Anisotropic two-photon Rabi model: third level of a sector

A doublet (σz = ±1, σ₊ = σ₋† = |↑⟩⟨↓|) couples to an untruncated oscillator a. In units of a's quantum,
H = a†a + 0.25σz + 0.6(a²σ₊ + a†²σ₋) + 0.25(a†²σ₊ + a²σ₋).
Enclose the third-lowest eigenvalue E among the states that H connects to |0,↓⟩ (no quanta).

Bounds are rounded outwards (lower ones down, upper ones up). Gaps come from the printed numbers.

a²σ₊ annihilates |0,↓⟩, and a†²σ₊ and a†²σ₋ alternately generate |0,↓⟩, |2,↑⟩, |4,↓⟩, |6,↑⟩, |8,↓⟩, …. In this chain d(n) = ⟨n|H|n⟩ and β(n) = ⟨n−1|H|n⟩², counting sites from 0.
|4j,↓⟩: d(2j) = 4j − 0.25, β(2j) = 0.36(4j)(4j−1).
|4j+2,↑⟩: d(2j+1) = (4j+2) + 0.25 = 4j + 2.25, β(2j+1) = 0.0625(4j+2)(4j+1).
Thus d = −0.25, 2.25, 3.75, 6.25, 7.75, 10.25, 11.75, 14.25, … and β = 0, 0.125, 4.32, 1.875, 20.16, 5.625, 47.52, 11.375, ….

For any weight q > 0, a link can lower the energy by at most qψ(n)² + (β/q)ψ(n−1)², by a completed square. So H ≥ diag R, with R(n) = d(n) − q(n) − β(n+1)/q(n+1) and q(0) = 0. For the tail, q(2j) = 0.6(4j) and q(2j+1) = 0.25(4j+2) give
R(2j) = 4j − 0.25 − 0.6(4j) − 0.25(4j+1) = 0.6j − 0.5,
R(2j+1) = 4j + 2.25 − 0.25(4j+2) − 0.6(4j+3) = 0.6j − 0.05.
Beyond site 16, R(n) ≥ R(17) = 4.75 ≥ x = 1.629, so there the pivots of H − x, eliminated inwards by p(n) = d(n) − x − β(n+1)/p(n+1), are at least q(n). From q(17) = 8.5, rounding down:
p(16): 30.121 − 70.125/8.5 → 21.871
p(15): 28.621 − 357.12/21.871 → 12.292
p(14): 26.121 − 54.375/12.292 → 21.697
p(13): 24.621 − 272.16/21.697 → 12.077
p(12): 22.121 − 40.625/12.077 → 18.757
p(11): 20.621 − 198.72/18.757 → 10.026
p(10): 18.121 − 28.875/10.026 → 15.24
p(9): 16.621 − 136.8/15.24 → 7.644
p(8): 14.121 − 19.125/7.644 → 11.619
p(7): 12.621 − 86.4/11.619 → 5.184
p(6): 10.121 − 11.375/5.184 → 7.926
p(5): 8.621 − 47.52/7.926 → 2.625
p(4): 6.121 − 5.625/2.625 → 3.978
p(3): 4.621 − 20.16/3.978 → −0.447
p(2): 2.121 + 1.875/0.447 → 6.315
p(1): 0.621 − 4.32/6.315 → −0.064
p(0): −1.879 + 0.125/0.064 → 0.074
With two negative pivots, Sylvester's law of inertia allows at most two levels below x, so E ≥ 1.629.

Cutting the chain after site 16 can only raise each level (Ritz). At x = 1.631, rounding up:
p(16): 30.119 → 30.119
p(15): 28.619 − 357.12/30.119 → 16.763
p(14): 26.119 − 54.375/16.763 → 22.876
p(13): 24.619 − 272.16/22.876 → 12.722
p(12): 22.119 − 40.625/12.722 → 18.926
p(11): 20.619 − 198.72/18.926 → 10.12
p(10): 18.119 − 28.875/10.12 → 15.266
p(9): 16.619 − 136.8/15.266 → 7.658
p(8): 14.119 − 19.125/7.658 → 11.622
p(7): 12.619 − 86.4/11.622 → 5.185
p(6): 10.119 − 11.375/5.185 → 7.926
p(5): 8.619 − 47.52/7.926 → 2.624
p(4): 6.119 − 5.625/2.624 → 3.976
p(3): 4.619 − 20.16/3.976 → −0.451
p(2): 2.119 + 1.875/0.451 → 6.277
p(1): 0.619 − 4.32/6.277 → −0.069
p(0): −1.881 + 0.125/0.069 → −0.069
Three are negative, so E < 1.631.

Likewise, with more digits and enough sites to converge, for levels 1 to 4:
level | uncoupled | lower | upper
1 | −0.25 | −0.3401 | −0.3400
2 | 2.25 | 0.5738 | 0.5739
3 | 3.75 | 1.6300 | 1.6301
4 | 6.25 | 2.7660 | 2.7661
Levels 1 and 2 stay at least 0.913 apart.

Levels 2 to 4 have the mean spacing D ≈ 1.10. Each row is a separate certificate, whose pivots keep more digits than the worked ones.
last site kept | lower (pivots) | upper (chain cut there) | gap/D | time
2 | 0.55 (tail) | 5.22 | 4.2 | 3 ms
5 | 1.30 (tail) | 2.18 | 0.80 | 3 ms
9 | 1.574 | 1.668 | 0.085 | 4 ms
14 | 1.6291 | 1.6305 | 0.0013 | 5 ms
19 | 1.630024 | 1.630035 | 1.0e-5 | 5 ms
24 | 1.630030635 | 1.630030681 | 4.2e-8 | 5 ms
(tail): set by the least R further out.

The uncertified eigenvector's largest weights are 22% on |8,↓⟩, 18% on |10,↑⟩ and 17% on |6,↑⟩, with ⟨a†a⟩ ≈ 8.31 and ⟨σz⟩ ≈ 0.165.